The saturation field of the spin-½ Heisenberg two-leg ladder

Each cell n ∈ ℤ has spins aₙ and bₙ of length ½ (ħ = 1), and

H = H₀ − h Sᶻ_total, with H₀ = Σₙ [aₙ·aₙ₊₁ + bₙ·bₙ₊₁ + aₙ·bₙ].

Bracket h_sat, the least h at which the polarized state is a ground state.

Upper bounds are rounded up, after adding a tiny safety margin.

The polarized state has ⟨H₀⟩ = 0.75 per cell. A magnon (one spin lowered by a step) of momentum k costs an eigenvalue of h + T, where the Hermitian matrix T has

T_aa = −1.5 + cos k, T_bb = −1.5 + cos k, T_ab = 0.5.

With u = cos k, det(h + T) = (h + u − 2)(h + u − 1). This is h(h − 1) at k = 0 and (h − 3)(h − 2) at k = π. Over all k, the largest root in h occurs at k = π. Below it a magnon lowers the energy, so h_sat ≥ h₁ = 3, where det(h + T) = (u + 1)(u + 2).

For each spin let ν = ½ − Sᶻ and β = S⁺. Then, summing the quadratic form over sites, H = const + β†(h + T)β + V, with

V = Σₙ [ν(aₙ)ν(aₙ₊₁) + ν(bₙ)ν(bₙ₊₁) + ν(aₙ)ν(bₙ)].

At h = 3, with |A|² = A†A, β†(h + T)β = Σₙ [(1/2) |a⁺ₙ + a⁺ₙ₊₁|² + (1/2) |b⁺ₙ + b⁺ₙ₊₁|² + (1/2) |a⁺ₙ + b⁺ₙ|²]. Every part is nonnegative at h₁, so h_sat = h₁ exactly.

For comparison, H is the sum of the translates of

K = a₁·a₂ + b₁·b₂ + (1/2) (a₁·b₁ + a₂·b₂) − h[(1/2) (aᶻ₁ + aᶻ₂ + bᶻ₁ + bᶻ₂)],

whose polarized state lies below all its states with 1, 2, 3 and 4 magnons beyond h ≈ 3.00000, 2.366, 1.000 and 0.000, so h_sat ≤ 3.00001.

With coupling g on aₙ·bₙ, the cluster a₁…b₃ confirms each h₁ as h_sat to 0.00001:

g | h₁ | reached at
−1 | 2 | k = π
0.25 | 2.25 | k = π
0.5 | 2.5 | k = π
1.5 | 3.5 | k = π
2 | 4 | k = π
3 | 5 | k = π